Temple and Schur bounds for V₃Cr as a square with coupled diagonals

Sites 1, 2, 3 are V⁴⁺ (s = 1/2); site 4 is Cr³⁺ (s = 3/2). H = Σ J Sᵢ·Sⱼ over 6 bonds (model values, cm⁻¹):
J = 100 on 1–2, 2–3
J = 30 on 2–4
J = 20 on 1–4, 3–4
J = 18 on 1–3
Bound E(S), the lowest energy of total spin S, and find the ground state's spin.

Bounds are rounded outwards (lower ones down, upper ones up), and the squared elements w and the terms of Schur's sum are rounded up. Errors and differences come from the printed numbers.

With S(…) summing spins, H is H₀ = 18 S₁·S₃ + 100 S(1,3)·S₂ + 20 S(1,2,3)·S₄ plus V = 10 S₂·S₄. If S(1,3) and S(1,2,3) have spins a and b, H₀ has Kambe's levels ε = −41 a(a+1) + 40 b(b+1) + 10 S(S+1) − 88.5. Also 10 S₂·S₄ ≥ −10×(1/2)×(3/2 + 1) = −12.5.

By Weyl, a sector's nth level is at least its nth ε − 12.5; ρ is this bound for n = 2. Its first Kambe state has ⟨H⟩ = η ≥ E, where each bond of V adds J × projection factors × the dot product of the groups it joins. V's squared elements w to other states follow from 6j symbols, and only nonzero ones are listed. Temple gives E ≥ η − Σw/(ρ − η) if η < ρ. The Schur complement gives E ≥ L if L < ρ and Σ w/(ε − 12.5 − L) ≤ η − L.

S = 1, 3 multiplets: (a, b) = (1, 1/2) at ε = −120.5, (0, 1/2) at −38.5, (1, 3/2) at −0.5.
  η = −120.5 + 10×(−1/3)×(−5/4) = −349/3, between −116.3334 and −116.3333, and ρ = −51.
  To (1, 3/2) at −0.5: w = 10²×5/9 < 55.56
  Temple: E ≥ −116.3334 − 55.56/65.3333 ≥ −117.184.
  Schur: L = −116.869 works, as 55.56/103.869 ≤ 0.535 ≤ 0.5356.

S = 2, 3 multiplets: (a, b) = (1, 1/2) at ε = −80.5, (0, 1/2) at 1.5, (1, 3/2) at 39.5.
  η = −80.5 + 10×(−1/3)×(3/4) = −83, and ρ = −11.
  To (1, 3/2) at 39.5: w = 10²×1 = 100
  Temple: E ≥ −83 − 100/72 ≥ −84.389.
  Schur: L = −83.902 works, as 100/110.902 ≤ 0.9017 ≤ 0.902.

Diagonalization certifies −116.8517 ≤ E(1) ≤ −116.8516. Errors from that upper end, relative to η − E ≈ −116.3333 + 116.8516 = 0.5183, with Schur and Ritz keeping the lowest Kambe states exactly:
  Weyl: ≥ −133 (3116%)
  Temple: ≥ −117.184 (64%)
  1 to 2 states: ≥ −116.869 (3.4%), ≤ −116.3333 (100%)
Second-order perturbation theory, −116.3333 − 55.56/120 ≈ −116.796, is too high by 11% of η − E.

For other spins Weyl gives E(0) ≥ −33 from (1, 3/2), E(3) ≥ 87 from (1, 3/2). So S = 1 is lowest, by between −83.902 + 116.8516 = 32.9496 and −83 + 116.8517 = 33.8517 cm⁻¹.